A lower bound worked in full for dioxirane (CH₂O₂) with C–H at 1.6 Å, (4e, 4o)

The model geometry is C2v, with these bond lengths in Å: each C–O 1.37; O1–O2 1.47; each C–H 1.09. Angle: H1–C–O1 117°. Dihedral: H1–C–O1–O2 about −109°. From there C–H1 and C–H2 are set to 1.6 Å, the pieces moving rigidly. H is the Coulomb Hamiltonian of 4 electrons in the 4 natural orbitals of a ¹A₁ CASSCF/cc-pVDZ solution, with 10 inner orbitals (5 a₁, 1 a₂, 3 b₁, 1 b₂) kept full.

Orbitals (C2v labels; main atomic weights):
1 (a₁): σ(C–H); H 1s 37%, C 2s 34%
2 (b₂): σ(C–H); H 1s 58%, C 2p 40%
3 (a₁): σ*(C–H); H 1s 62%, C 2s 23%
4 (b₂): σ*(C–H); C 2p 51%, H 1s 42%

With E_pq = Σ_σ a†_pσ a_qσ, and leaving out the constant energy of the nuclei and inner orbitals, H = Σ h_pq E_pq + ½ Σ (pq|rs)(E_pq E_rs − δ_qr E_ps). The integrals below, rounded to whole millihartrees (mEh), define this finite model, whose lower bounds say nothing about the continuum. Those not related to them by permutation symmetry are zero.
h₁₁ = −1886, h₂₂ = −1608, h₃₃ = −1382, h₄₄ = −1311, h₁₃ = −208, h₂₄ = −154
(11|11) = 503, (22|22) = 418, (33|33) = 465, (44|44) = 513, (11|22) = 428, (11|33) = 460, (11|44) = 466, (22|33) = 422, (22|44) = 436, (33|44) = 452
(12|12) = 117, (13|13) = 118, (14|14) = 51, (23|23) = 94, (24|24) = 115, (34|34) = 121
(11|13) = 94, (11|24) = 66, (12|14) = −3, (12|23) = −66, (12|34) = 111, (13|22) = 21, (13|24) = 100, (13|33) = 43, (13|44) = 76, (14|23) = 55, (14|34) = −11, (22|24) = 24, (23|34) = −75, (24|33) = 15, (24|44) = 87

Enclose its lowest singlet energy E by a trial state and a certificate short enough to check.

Energy bounds are rounded outwards (lower ones down, upper ones up), and floors on eigenvalues and the certificate's constant are rounded down. Gaps come from the printed energies.

The determinant Φ with occupations |2200⟩ has E₀ = 2h₁₁ + 2h₂₂ + (11|11) + (22|22) + 4(11|22) − 2(12|12) = −4589. These orthogonal functions have its spin:
E₃₁E₄₂Φ, with squared norm 4 and coupling to Φ 4(13|24) − 2(14|23) = 290
E₃₂²Φ/2, with coupling to Φ (23|23) = 94, lies −2h₂₂ + 2h₃₃ − (22|22) + (33|33) − 4(11|22) + 4(11|33) + 2(12|12) − 2(13|13) = 625 above it
E₃₁²Φ/2, with coupling to Φ (13|13) = 118
E₄₂²Φ/2, with coupling to Φ (24|24) = 115
E₄₁²Φ/2, with coupling to Φ (14|14) = 51
On Φ and these, H − E₀ has the lower triangle [0; 290, 4430; 94, −332, 625; 118, 178, 117, 992; 115, 178, 121, 0, 973; 51, −332, 0, 121, 117, 1196]. The coefficients 1, −0.07, −0.14, −0.08, −0.08, −0.04 give E ≤ −4589 − 57.3582/1.0536 ≤ −4643.44. Full CI, which is numerically exact, gives E ≤ −4662.829, so the correlation energy E₀ − E is 73.829 mEh.

On 4 electrons, H is a sum over pairs of K = (h + h′)/3 + v, where h and h′ act on the pair's two electrons and v is their repulsion. A singlet has on average 3 singlet and 3 triplet pairs. Each costs at least K's lowest eigenvalue for its spin (the D condition). The normalized pair 11 has 2×(−1886)/3 + 503 = −754.3, and 12 has (−1886 − 1608)/3 + 428 ± 117. Here are K's blocks, as rounded lower triangles, each with a floor on its eigenvalues that was proved by exact elimination.
Singlet 11, 13, 22, 24, 33, 44: [−754.3; 34.9, −511.3; 117.0, −93.3, −654.0; −4.2, 166.0, −38.7, −422.0; 118.0, −37.2, 94.0, −106.1, −456.3; 51.0, −15.6, 115.0, 50.4, 121.0, −361.0] ≥ −860.2
Singlet 12, 14, 23, 34: [−619.7; 11.7, −548.7; −114.3, 211.0, −480.7; 155.0, −4.3, −111.3, −324.7] ≥ −776.9
Triplet 12, 14, 23, 34: [−853.7; 17.7, −650.7; −17.7, 11.0, −668.7; 45.0, 17.7, −38.7, −566.7] ≥ −862.5
Triplet 13, 24: [−747.3; 56.0, −652.0] ≥ −773.3
So E ≥ −3×860.2 − 3×862.5 = −5168.1, a gap of 684% of the correlation energy.

Holes give the Q condition. The full shell has the Fock elements F₁₁ = −1886 + 503 + 2×428 − 117 + 2×460 − 118 + 2×466 − 51 = 1039, F₂₂ = −1608 + 418 + 2×428 − 117 + 2×422 − 94 + 2×436 − 115 = 1056, F₃₃ = −1382 + 465 + 2×460 − 118 + 2×422 − 94 + 2×452 − 121 = 1418, F₄₄ = −1311 + 513 + 2×466 − 51 + 2×436 − 115 + 2×452 − 121 = 1623, F₁₃ = 200 and F₂₄ = 197, and the energy tr(h + F) = −1051. Its 4 holes have −F for h and the same repulsion, and form 3 singlet and 3 triplet pairs.
Singlet 11, 13, 22, 24, 33, 44: [−189.7; 38.7, −241.0; 117.0, −93.3, −286.0; −4.2, 166.0, −58.9, −342.0; 118.0, −33.5, 94.0, −106.1, −480.3; 51.0, −15.6, 115.0, 30.2, 121.0, −569.0] ≥ −687.5
Singlet 12, 14, 23, 34: [−153.3; −2.7, −370.3; −111.7, 211.0, −308.7; 155.0, −1.7, −125.7, −440.7] ≥ −599.9
Triplet 12, 14, 23, 34: [−387.3; 3.3, −472.3; −20.3, 11.0, −496.7; 45.0, 20.3, −24.3, −682.7] ≥ −693.7
Triplet 13, 24: [−477.0; 56.0, −572.0] ≥ −598.0
So E ≥ −1051 − 3×687.5 − 3×693.7 = −5194.6, a gap of 720%.

Subtracting squares first does better. Let γ_pq = ⟨E_pq⟩ and Γ_pq,rs = Σ_στ ⟨a†_pσ a†_qτ a_sτ a_rσ⟩ = Γ_qp,sr = Γ_rs,pq in a real state, so that ⟨H⟩ = Σ h_pq γ_pq + ½ Σ (pr|qs) Γ_pq,rs. ‖B‖² is ⟨B†B⟩ summed over any spin components, P†_pq = a†_p↑a†_q↓ + a†_q↑a†_p↓ (one term if p = q), and T†_pq creates a normalized triplet pair.
s₁ = ‖P†₁₂ − 0.6P†₂₃ + 0.21P†₃₄ − 0.15P†₁₄‖² = 2.8532 − 1.0225γ₁₁ − 1.36γ₂₂ − 0.4041γ₃₃ − 0.0666γ₄₄ + 1.263γ₁₃ + 0.552γ₂₄ + Γ₁₂,₁₂ + Γ₁₂,₂₁ + 0.0225Γ₁₄,₁₄ + 0.0225Γ₁₄,₄₁ + 0.36Γ₂₃,₂₃ + 0.36Γ₂₃,₃₂ + 0.0441Γ₃₄,₃₄ + 0.0441Γ₃₄,₄₃ − 0.3Γ₁₂,₁₄ − 1.2Γ₁₂,₂₃ − 1.2Γ₁₂,₃₂ + 0.42Γ₁₂,₃₄ − 0.3Γ₁₂,₄₁ + 0.42Γ₁₂,₄₃ + 0.18Γ₁₄,₂₃ + 0.18Γ₁₄,₃₂ − 0.063Γ₁₄,₃₄ − 0.063Γ₁₄,₄₃ − 0.252Γ₂₃,₃₄ − 0.252Γ₂₃,₄₃
s₂ = ‖P†₂₂ + 0.87P†₁₁ + 0.26P†₃₃ + 0.18P†₄₄‖² = 1.8569 − 0.7569γ₁₁ − γ₂₂ − 0.0676γ₃₃ − 0.0324γ₄₄ + 0.37845Γ₁₁,₁₁ + 0.5Γ₂₂,₂₂ + 0.0338Γ₃₃,₃₃ + 0.0162Γ₄₄,₄₄ + 0.87Γ₁₁,₂₂ + 0.2262Γ₁₁,₃₃ + 0.1566Γ₁₁,₄₄ + 0.26Γ₂₂,₃₃ + 0.18Γ₂₂,₄₄ + 0.0468Γ₃₃,₄₄
s₃ = ‖E₁₃ + 0.86E₂₄ + 0.26E₃₁ + 0.26E₄₂‖² = 0.0676γ₁₁ + 0.0676γ₂₂ + γ₃₃ + 0.7396γ₄₄ + 1.0676Γ₁₃,₃₁ + 0.8072Γ₂₄,₄₂ + 0.52Γ₁₁,₃₃ + 0.9672Γ₁₂,₃₄ + 1.8552Γ₁₄,₃₂ + 0.4472Γ₂₂,₄₄
s₄ = ‖T†₁₃ + 0.48T†₂₄‖² = 3.6912 − 1.5γ₁₁ − 0.3456γ₂₂ − 1.5γ₃₃ − 0.3456γ₄₄ + 0.5Γ₁₃,₁₃ − 0.5Γ₁₃,₃₁ + 0.1152Γ₂₄,₂₄ − 0.1152Γ₂₄,₄₂ + 0.48Γ₁₃,₂₄ − 0.48Γ₁₃,₄₂
s₅ = ‖P†₂₂ − 0.95P†₁₃ − 0.65P†₂₄ − 0.28P†₁₁‖² = 3.7284 − 0.9809γ₁₁ − 1.4225γ₂₂ − 0.9025γ₃₃ − 0.4225γ₄₄ − 0.532γ₁₃ + 1.3γ₂₄ + 0.0392Γ₁₁,₁₁ + 0.9025Γ₁₃,₁₃ + 0.9025Γ₁₃,₃₁ + 0.5Γ₂₂,₂₂ + 0.4225Γ₂₄,₂₄ + 0.4225Γ₂₄,₄₂ + 0.532Γ₁₁,₁₃ − 0.28Γ₁₁,₂₂ + 0.364Γ₁₁,₂₄ − 1.9Γ₁₃,₂₂ + 1.235Γ₁₃,₂₄ + 1.235Γ₁₃,₄₂ − 1.3Γ₂₂,₂₄
s₆ = ‖P†₂₃ + 0.99P†₁₄ + 0.73P†₁₂ + 0.07P†₃₄‖² = 5.0358 − 1.513γ₁₁ − 1.5329γ₂₂ − 1.0049γ₃₃ − 0.985γ₄₄ − 1.5986γ₁₃ − 1.5854γ₂₄ + 0.5329Γ₁₂,₁₂ + 0.5329Γ₁₂,₂₁ + 0.9801Γ₁₄,₁₄ + 0.9801Γ₁₄,₄₁ + Γ₂₃,₂₃ + Γ₂₃,₃₂ + 0.0049Γ₃₄,₃₄ + 0.0049Γ₃₄,₄₃ + 1.4454Γ₁₂,₁₄ + 1.46Γ₁₂,₂₃ + 1.46Γ₁₂,₃₂ + 0.1022Γ₁₂,₃₄ + 1.4454Γ₁₂,₄₁ + 0.1022Γ₁₂,₄₃ + 1.98Γ₁₄,₂₃ + 1.98Γ₁₄,₃₂ + 0.1386Γ₁₄,₃₄ + 0.1386Γ₁₄,₄₃ + 0.14Γ₂₃,₃₄ + 0.14Γ₂₃,₄₃
s₇ = ‖E₁₄ − 0.36E₃₄ − 0.12E₂₁‖² = 0.0144γ₁₁ + 1.1296γ₄₄ + 0.0144Γ₁₂,₂₁ + Γ₁₄,₄₁ + 0.1296Γ₃₄,₄₃ − 0.24Γ₁₁,₂₄ + 0.0864Γ₁₃,₂₄ − 0.72Γ₁₄,₄₃
s₈ = ‖E₂₃ + 0.68E₁₄ + 0.16E₃₂ + 0.06E₄₁‖² = 0.0036γ₁₁ + 0.0256γ₂₂ + γ₃₃ + 0.4624γ₄₄ + 0.466Γ₁₄,₄₁ + 1.0256Γ₂₃,₃₂ + 0.0816Γ₁₁,₄₄ + 0.3376Γ₁₂,₄₃ + 1.3792Γ₁₃,₄₂ + 0.32Γ₂₂,₃₃
s₉ = ‖P†₁₁ − 0.53P†₁₃ − 0.32P†₂₂ − 0.14P†₂₄‖² = 1.7034 − 1.2809γ₁₁ − 0.122γ₂₂ − 0.2809γ₃₃ − 0.0196γ₄₄ + 1.06γ₁₃ − 0.0896γ₂₄ + 0.5Γ₁₁,₁₁ + 0.2809Γ₁₃,₁₃ + 0.2809Γ₁₃,₃₁ + 0.0512Γ₂₂,₂₂ + 0.0196Γ₂₄,₂₄ + 0.0196Γ₂₄,₄₂ − 1.06Γ₁₁,₁₃ − 0.32Γ₁₁,₂₂ − 0.28Γ₁₁,₂₄ + 0.3392Γ₁₃,₂₂ + 0.1484Γ₁₃,₂₄ + 0.1484Γ₁₃,₄₂ + 0.0896Γ₂₂,₂₄

In ⟨H⟩ − 116s₁ − 147.8s₂ − 107.8s₃ − 89s₄ − 63s₅ − 16s₆ − 48.5s₇ − 48s₈ − 2s₉, these coefficients change:
constant: −2.8532×116 − 1.8569×147.8 − 3.6912×89 − 3.7284×63 − 5.0358×16 − 1.7034×2 ≥ −1252.81
γ₁₁: −1886 + 1.0225×116 + 0.7569×147.8 − 0.0676×107.8 + 1.5×89 + 0.9809×63 + 1.513×16 − 0.0144×48.5 − 0.0036×48 + 1.2809×2 ≈ −1441.61
γ₂₂: −1608 + 1.36×116 + 147.8 − 0.0676×107.8 + 0.3456×89 + 1.4225×63 + 1.5329×16 − 0.0256×48 + 0.122×2 ≈ −1165.81
γ₃₃: −1382 + 0.4041×116 + 0.0676×147.8 − 107.8 + 1.5×89 + 0.9025×63 + 1.0049×16 − 48 + 0.2809×2 ≈ −1273.94
γ₄₄: −1311 + 0.0666×116 + 0.0324×147.8 − 0.7396×107.8 + 0.3456×89 + 0.4225×63 + 0.985×16 − 1.1296×48.5 − 0.4624×48 + 0.0196×2 ≈ −1382.02
γ₁₃: −416 − 1.263×116 + 0.532×63 + 1.5986×16 − 1.06×2 ≈ −505.53
γ₂₄: −308 − 0.552×116 − 1.3×63 + 1.5854×16 + 0.0896×2 ≈ −428.39
Γ₁₁,₁₁: 251.5 − 0.37845×147.8 − 0.0392×63 − 0.5×2 ≈ 192.1
Γ₁₂,₁₂: 428 − 116 − 0.5329×16 ≈ 303.47
Γ₁₂,₂₁: 117 − 116 − 0.5329×16 − 0.0144×48.5 ≈ −8.22
Γ₁₃,₁₃: 460 − 0.5×89 − 0.9025×63 − 0.2809×2 ≈ 358.08
Γ₁₃,₃₁: 118 − 1.0676×107.8 + 0.5×89 − 0.9025×63 − 0.2809×2 ≈ −10.01
Γ₁₄,₁₄: 466 − 0.0225×116 − 0.9801×16 ≈ 447.71
Γ₁₄,₄₁: 51 − 0.0225×116 − 0.9801×16 − 48.5 − 0.466×48 ≈ −38.16
Γ₂₂,₂₂: 209 − 0.5×147.8 − 0.5×63 − 0.0512×2 ≈ 103.5
Γ₂₃,₂₃: 422 − 0.36×116 − 16 = 364.24
Γ₂₃,₃₂: 94 − 0.36×116 − 16 − 1.0256×48 ≈ −12.99
Γ₂₄,₂₄: 436 − 0.1152×89 − 0.4225×63 − 0.0196×2 ≈ 399.09
Γ₂₄,₄₂: 115 − 0.8072×107.8 + 0.1152×89 − 0.4225×63 − 0.0196×2 ≈ 11.58
Γ₃₃,₃₃: 232.5 − 0.0338×147.8 ≈ 227.5
Γ₃₄,₃₄: 452 − 0.0441×116 − 0.0049×16 ≈ 446.81
Γ₃₄,₄₃: 121 − 0.0441×116 − 0.0049×16 − 0.1296×48.5 ≈ 109.52
Γ₄₄,₄₄: 256.5 − 0.0162×147.8 ≈ 254.11
Γ₁₁,₁₃: 188 − 0.532×63 + 1.06×2 ≈ 156.6
Γ₁₁,₂₂: 117 − 0.87×147.8 + 0.28×63 + 0.32×2 ≈ 6.69
Γ₁₁,₂₄: −6 − 0.364×63 + 0.24×48.5 + 0.28×2 ≈ −16.73
Γ₁₁,₃₃: 118 − 0.2262×147.8 − 0.52×107.8 ≈ 28.51
Γ₁₁,₄₄: 51 − 0.1566×147.8 − 0.0816×48 ≈ 23.94
Γ₁₂,₁₄: 132 + 0.3×116 − 1.4454×16 ≈ 143.67
Γ₁₂,₂₃: −132 + 1.2×116 − 1.46×16 = −16.16
Γ₁₂,₃₂: 42 + 1.2×116 − 1.46×16 = 157.84
Γ₁₂,₃₄: 200 − 0.42×116 − 0.9672×107.8 − 0.1022×16 ≈ 45.38
Γ₁₂,₄₁: −6 + 0.3×116 − 1.4454×16 ≈ 5.67
Γ₁₂,₄₃: 110 − 0.42×116 − 0.1022×16 − 0.3376×48 = 43.44
Γ₁₃,₂₂: −132 + 1.9×63 − 0.3392×2 ≈ −12.98
Γ₁₃,₂₄: 222 − 0.48×89 − 1.235×63 − 0.0864×48.5 − 0.1484×2 ≈ 96.99
Γ₁₃,₄₂: 110 + 0.48×89 − 1.235×63 − 1.3792×48 − 0.1484×2 ≈ 8.42
Γ₁₄,₂₃: 222 − 0.18×116 − 1.98×16 = 169.44
Γ₁₄,₃₂: 200 − 0.18×116 − 1.8552×107.8 − 1.98×16 ≈ −52.55
Γ₁₄,₃₄: 152 + 0.063×116 − 0.1386×16 ≈ 157.09
Γ₁₄,₄₃: −22 + 0.063×116 − 0.1386×16 + 0.72×48.5 ≈ 18.01
Γ₂₂,₂₄: 48 + 1.3×63 − 0.0896×2 ≈ 129.72
Γ₂₂,₃₃: 94 − 0.26×147.8 − 0.32×48 ≈ 40.21
Γ₂₂,₄₄: 115 − 0.18×147.8 − 0.4472×107.8 ≈ 40.19
Γ₂₃,₃₄: −150 + 0.252×116 − 0.14×16 ≈ −123.01
Γ₂₃,₄₃: 30 + 0.252×116 − 0.14×16 ≈ 56.99
Γ₃₃,₄₄: 121 − 0.0468×147.8 ≈ 114.08
Sharing each, unrounded, among its equal moments gives new integrals, and a new K.
Singlet 11, 13, 22, 24, 33, 44: [−576.88; −8.42, −557.11; 6.69, −9.18, −570.21; −11.83, 52.70, −9.25, −438.61; 28.51, −58.34, 40.21, −106.07, −394.28; 23.94, −15.56, 40.19, 22.06, 114.08, −413.14] ≥ −582.22
Singlet 12, 14, 23, 34: [−573.89; 3.28, −531.66; −13.42, 58.44, −462.00; 44.41, 3.29, −104.41, −328.99] ≥ −582.27
Triplet 12, 14, 23, 34: [−557.44; −2.40, −455.34; −2.74, 111.00, −436.02; 0.97, −14.72, −18.60, −548.03] ≥ −557.60
Triplet 13, 24: [−537.10; 44.29, −461.77] ≥ −557.58
So E ≥ −1252.81 − 3×582.27 − 3×557.60 = −4672.42, a gap of 13%, and with the short trial state −4672.42 ≤ E ≤ −4643.44.

What each square buys, with the weights optimized afresh each time:
square | E ≥ with those up to it | E ≥ with all but it
s₁ | −4976 | −4916
s₂ | −4868 | −4902
s₃ | −4795.2 | −4797.6
s₄ | −4731.5 | −4739.7
s₅ | −4692.1 | −4731.4
s₆ | −4679.7 | −4687.6
s₇ | −4676.7 | −4678.1
s₈ | −4671.1 | −4676.4
s₉ | −4670.8 | −4671.1

A semidefinite program over all squares of aa, a†a† and a†a (DQG) certifies −4663.815 (a gap of 1.3%, in 0.03 s). Adding T1 and T2′, the sums of two squares of cubic operators whose three-electron terms cancel, gives −4662.830 (exact but for rounding).